Three spinless fermions in a harmonic trap with a barrier, in one dimension

Three spinless fermions (ħ = m = 1) move in the continuum on the whole line, in the potential v(x) = 0.25x² + 2 exp(−(x − 0.5)²). They have the Rydberg-dressed repulsion w(r) = 1/[1 + (r/2)⁶]. E is the lowest level, and E′ the second level.

Bounds, including those on v and orbital energies, are rounded outwards (lower ones down, upper ones up). Gaps come from the printed numbers.

Cutting the line at ±7 with Neumann conditions can only lower E, and v ≥ 12.250 outside. With one, two or three particles out there, their repulsion dropped and the rest bounded as below, the energy is at least 3.034 + 12.250 = 15.284, 1.061 + 2 × 12.250 = 25.561 or 3 × 12.250 = 36.750. So a lower bound for |x| < 7 holds on the whole line, up to 15.284.

Inside the cuts, orbitals 1 to 5 have energies of at least 1.061, 1.774, 2.211, 2.930, 3.516. Dropping w gives E ≥ 1.061 + 1.774 + 2.211 = 5.046.

A preliminary trial state gives E ≤ 6.11. Bazley's inequality w ≥ P[P(w + c)⁻¹P]⁻¹P − c holds for any projection P and shift c > 0. If P keeps the orbital products with energy under the cutoff 6.11 + 3c, all others stay at or above 6.11, and a finite matrix gives the bound. Projected singly, the pairs in the orbitals (1,2,3), even or odd under exchange, would trade means for harmonic means:
pair | number | ⟨w⟩ | 1/⟨1/(w + 0.02)⟩ − 0.02
(1,2) odd | 1 | 0.318 − 0.040 ≈ 0.278 | 0.067
(1,3) odd | 1 | 0.693 − 0.077 ≈ 0.616 | 0.180
(2,3) odd | 1 | 0.410 − 0.126 ≈ 0.284 | 0.038
First order is about 5.046 + 0.278 + 0.616 + 0.284 ≈ 6.224. The cutoff 6.17 keeps two states and gives 5.626. The best trial state's main configurations in the first eight orbitals have these uncertified weights.
orbitals | energy | in that matrix's lowest state | in the best trial state
(1,2,3) | 1.061 + 1.774 + 2.211 = 5.046 | 0.9966 | 0.9192
(1,3,4) | 1.061 + 2.211 + 2.930 = 6.202 | left out | 0.0461
(1,2,5) | 1.061 + 1.774 + 3.516 = 6.351 | left out | 0.0227
(2,3,4) | 1.774 + 2.211 + 2.930 = 6.915 | left out | 0.0041
(1,2,4) | 1.061 + 1.774 + 2.930 = 5.765 | 0.0034 | 0.0037
(2,3,5) | 1.774 + 2.211 + 3.516 = 7.501 | left out | 0.0012
(3,4,5) | 2.211 + 2.930 + 3.516 = 8.657 | left out | 0.0008
all others | – | under 0.0005 | 0.0022

Rayleigh–Ritz with walls at ±7 gives upper bounds, and gaps are relative to w's effect, 1.06.
c | cutoff | Neumann states | lower | upper | gap | time
0.02 | 6.17 | 2 | 5.62 | 6.23 | 58% | 90 ms
0.3 | 7.01 | 6 | 6.00 | 6.12 | 11% | 70 ms
1 | 9.11 | 23 | 6.1023 | 6.1076 | 0.50% | 80 ms
2 | 12.11 | 72 | 6.1048 | 6.1072 | 0.23% | 0.096 s
3 | 15.11 | 173 | 6.10616 | 6.10667 | 0.048% | 0.12 s
7 | 27.11 | 1146 | 6.106503 | 6.106522 | 0.0018% | 1.5 s
So 6.106503 ≤ E ≤ 6.106522. The trial state has ⟨Σw⟩ ≈ 0.954 and largest natural occupations 1.000, 0.998, 0.998, 0.002.

The same method encloses the other states.
state | bound without w (inside the cuts) | main orbitals and weight | lower | upper | minus E
second level | 5.765 | (1,2,4), 90% | 6.847634 | 6.847653 | [0.741112, 0.741150]
third level | 6.202 | (1,2,5), 80% | 7.380558 | 7.380578 | [1.274036, 1.274075]

Other repulsions give:
w | E | E′ − E
0.1/[1 + (r/2)⁶] | [5.16386, 5.16388] | [0.72286, 0.72289]
0.25/[1 + (r/2)⁶] | [5.33366, 5.33367] | [0.72721, 0.72724]
0.5/[1 + (r/2)⁶] | [5.60469, 5.60471] | [0.73276, 0.73280]
1.5/[1 + (r/2)⁶] | [6.56012, 6.56022] | [0.74771, 0.74791]